Euler–Rayleigh sums for a confined well on the line

(a) A particle on the line is kept in |x| < 1, with ∂ψ/∂n = −2ψ at |x| = 1. It has H = p² − λv, with ħ = 1 and v = (1 − |x|)². Enclose the coupling λ₁ above which it has a negative level. Also bound the next such coupling λ₂ with the same symmetry.
(b) Enclose the coupling λ₁ above which it has a negative level among odd states. The rest is as in (a).

Bounds are rounded outwards (lower ones down, upper ones up). Gaps and percentages come from the rounded numbers as printed.

(a) The lowest state f is even, so work on 0 < x < 1. The wall sets f′(1) = −2f(1). The regular solution of −f″ = λvf is Σ(−λ)ᵏfₖ, with f₀ = 1, and each xⁿ in vfₖ puts xⁿ⁺²/((n + 1)(n + 2)) into fₖ₊₁. With cₖ = fₖ(1) + fₖ′(1)/2, Σ(−λ)ᵏcₖ is entire of order ½ and equals Π(1 − λ/λⱼ). Newton's identities give sₖ = Σλⱼ⁻ᵏ, and sₖ^(−1/k) < λ₁ < sₖ₋₁/sₖ.

Order 1:
  f₁ = x²/2 − x³/3 + x⁴/12
  c₁ = 1 − 5/6 + 1/4 = 5/12
  s₁ = c₁ = 5/12
so λ₁ ≥ 2.4.

Order 2:
  f₂ = x⁴/24 − x⁵/15 + x⁶/24 − x⁷/84 + x⁸/672
  c₂ = 1/8 − 7/30 + 1/6 − 3/56 + 5/672 = 41/3360
  s₂ = c₁s₁ − 2c₂ = 25/144 − 41/1680 = 47/315
so λ₁ ≥ 2.5888 and λ₁ ≤ 2.7926.

Order 3:
  f₃ = x⁶/720 − x⁷/280 + 13x⁸/3360 − 17x⁹/7560 + x¹⁰/1344 − x¹¹/7392 + x¹²/88704
  c₃ = 1/180 − 9/560 + 13/672 − 187/15120 + 1/224 − 13/14784 + 1/12672 = 167/1330560
  s₃ = c₁s₂ − c₂s₁ + 3c₃ = 47/756 − 41/8064 + 167/443520 = 9557/166320
so λ₁ ≥ 2.591438 and λ₁ ≤ 2.596631.

Order 4:
  f₄ = x⁸/40320 − x⁹/11340 + 5x¹⁰/36288 − 41x¹¹/332640 + 551x¹²/7983360 − 23x¹³/926640 + x¹⁴/177408 − x¹⁵/1330560 + x¹⁶/21288960
  c₄ = 1/8064 − 11/22680 + 5/6048 − 533/665280 + 551/1140480 − 23/123552 + 1/22176 − 17/2661120 + 1/2365440 = 181/276756480
  s₄ = c₁s₃ − c₂s₂ + c₃s₁ − 4c₄ = 9557/399168 − 1927/1058400 + 167/3193344 − 181/69189120 = 1677827/75675600
so λ₁ ≥ 2.5915057 and λ₁ ≤ 2.5917065.

So 2.5915057 ≤ λ₁ ≤ 2.5917065, a gap of 0.0077% of λ₁ itself. Numerically (uncertified) λ₁ ≈ 2.59150788. On the same scale the lower bounds 2.4000000, 2.5888000, 2.5914380 and 2.5915057 miss it by 7.4%, 0.10%, 0.0027% and under 0.0001%, and the upper bounds 2.7926000, 2.5966310 and 2.5917065 by 7.8%, 0.20% and 0.0077%.

Removing the first term from s₂, which works best, gives λ₂ ≥ (47/315 − 1/2.5917065²)^(−1/2) ≥ 55.1, against about 60.8 (uncertified).

(b) Writing ψ = xf(|x|) makes f a radial function in 3 dimensions, with ∇²f = f″ + 2f′/x and weight x². Below, x stands for |x|. The wall sets f′(1) = −3f(1). The regular solution of −∇²f = λvf is Σ(−λ)ᵏfₖ, with f₀ = 1, and each xⁿ in vfₖ puts xⁿ⁺²/((n + 2)(n + 3)) into fₖ₊₁. With cₖ = fₖ(1) + fₖ′(1)/3, Σ(−λ)ᵏcₖ is entire of order ½ and equals Π(1 − λ/λⱼ).

Order 1:
  f₁ = x²/6 − x³/6 + x⁴/20
  c₁ = 5/18 − 1/3 + 7/60 = 11/180
  s₁ = c₁ = 11/180
so λ₁ ≥ 16.36.

Order 2:
  f₂ = x⁴/120 − x⁵/60 + 11x⁶/840 − x⁷/210 + x⁸/1440
  c₂ = 7/360 − 2/45 + 11/280 − 1/63 + 11/4320 = 29/30240
  s₂ = c₁s₁ − 2c₂ = 121/32400 − 29/15120 = 103/56700
so λ₁ ≥ 23.46 and λ₁ ≤ 33.65.

Order 3:
  f₃ = x⁶/5040 − x⁷/1680 + 23x⁸/30240 − x⁹/1890 + 47x¹⁰/221760 − 31x¹¹/665280 + x¹²/224640
  c₃ = 1/1680 − 1/504 + 253/90720 − 2/945 + 611/665280 − 31/142560 + 1/44928 = 349/51891840
  s₃ = c₁s₂ − c₂s₁ + 3c₃ = 1133/10206000 − 319/5443200 + 349/17297280 = 52967/729729000
so λ₁ ≥ 23.972 and λ₁ ≤ 25.028.

So 23.972 ≤ λ₁ ≤ 25.028, a gap of 4.4% of λ₁ itself. Numerically (uncertified) λ₁ ≈ 24.0412. On the same scale the lower bounds 16.360, 23.460 and 23.972 miss it by 32%, 2.4% and 0.29%, and the upper bounds 33.650 and 25.028 by 40% and 4.1%.

Removing the first term from s₂, which works best, gives λ₂ ≥ (103/56700 − 1/25.028²)^(−1/2) ≥ 67.3, against about 120.6 (uncertified).